Energy bounds for the spin-½ Heisenberg chain with bonds from the substitution A → AAAB, B → AA

An infinite chain has spins Sₙ of length ½ (ħ = 1). A bond of type A adds 0.75 Sₙ·Sₙ₊₁ to H, and one of type B adds Sₙ·Sₙ₊₁. The letters are those of the infinite word that A → AAAB, B → AA generates. Bound the ground-state energy per site, e.

Bounds are rounded outwards (lower ones down, upper ones up). Gaps come from the printed bounds.

The word begins AAABAAABAAABAAAAABAAABAA. The letter counts transform by [[3, 2], [1, 0]], with leading eigenvalue (3 + √17)/2, so A and B have frequencies (−1 + √17)/4 and (5 − √17)/4. Counting longer words in the substituted ones gives theirs likewise. Share each term equally among the windows of three spins that hold it. H is the sum of the windows' operators, so e is at least the mean of their lowest levels.

bonds | frequency | operator | lowest level
AA | (−3 + √17)/2 | 0.375 S₁·S₂ + 0.375 S₂·S₃ | −0.375
AB | (5 − √17)/4 | 0.375 S₁·S₂ + 0.5 S₂·S₃ | −(7 + 2√13)/32 ≈ −0.4441
BA | (5 − √17)/4 | 0.5 S₁·S₂ + 0.375 S₂·S₃ | −(7 + 2√13)/32 ≈ −0.4441

So e ≥ −0.4053.

On five spins equal shares give −0.3907. Shares may depend on the word, if they still add up along the chain. These optimized and rounded ones do better:

bonds | frequency | operator | lowest level
AAAA | −4 + √17 | 0.1 S₁·S₂ + 0.25 S₂·S₃ + 0.3 S₃·S₄ + 0.1 S₄·S₅ | −0.3535
AAAB | (5 − √17)/4 | 0.1 S₁·S₂ + 0.2 S₂·S₃ + 0.2 S₃·S₄ + 0.1 S₄·S₅ | −(2 + √13)/20 ≈ −0.2803
AABA | (5 − √17)/4 | 0.15 S₁·S₂ + 0.3 S₂·S₃ + 0.4 S₃·S₄ + 0.15 S₄·S₅ | −0.4733
ABAA | (5 − √17)/4 | 0.15 S₁·S₂ + 0.4 S₂·S₃ + 0.3 S₃·S₄ + 0.15 S₄·S₅ | −0.4733
BAAA | (5 − √17)/4 | 0.1 S₁·S₂ + 0.2 S₂·S₃ + 0.25 S₃·S₄ + 0.1 S₄·S₅ | −0.3061

So e ≥ −0.3796.

From above, cut the chain into blocks in symmetrized ground states, so that cut bonds average to zero. For example, open blocks have ground energies −0.563 for A, −0.750 for B, −1.212 for AAA, −1.385 for AAB and −1.286 for ABA. Optimized cuts give e ≤ −0.322 for blocks of up to 2 spins, −0.340 for 4, −0.348 for 6, −0.351 for 8, −0.354 for 10, −0.355 for 12 and −0.356 for 14. With up to six, the main blocks are AABAA (44% of the spins), BAAAB (31%) and BAAAA (12%). After 5 substitutions A and B become blocks of 634 and 356 spins that tile the chain with the frequencies of A and B. On them, matrix-product states of bond dimension 16 have energies of at most −229.99 and −129.06, so the mean energy over the mean length gives e ≤ −0.3627.

In the optimized lower bounds below, each window may pass to the next any operator on their common spins, which can beat the shares printed above. A gap is the distance to −0.3627, as a fraction of |e| ≈ 0.3627.

spins | words | equal shares | gap | optimized | gap | time
3 | 3 | −0.4053 | 12% | −0.4053 | 12% | 0.1 s
4 | 4 | −0.435 | 20% | −0.405 | 12% | 0.2 s
5 | 5 | −0.3907 | 7.7% | −0.379 | 4.5% | 0.3 s
6 | 7 | −0.404 | 11% | −0.379 | 4.5% | 0.7 s
7 | 8 | −0.384 | 5.9% | −0.3705 | 2.2% | 1 s
8 | 9 | −0.3901 | 7.6% | −0.3705 | 2.2% | 4 s

Hence −0.3705 ≤ e ≤ −0.3627. The lower bound comes from the optimized windows of seven spins in this table, by a separate certificate that is not printed.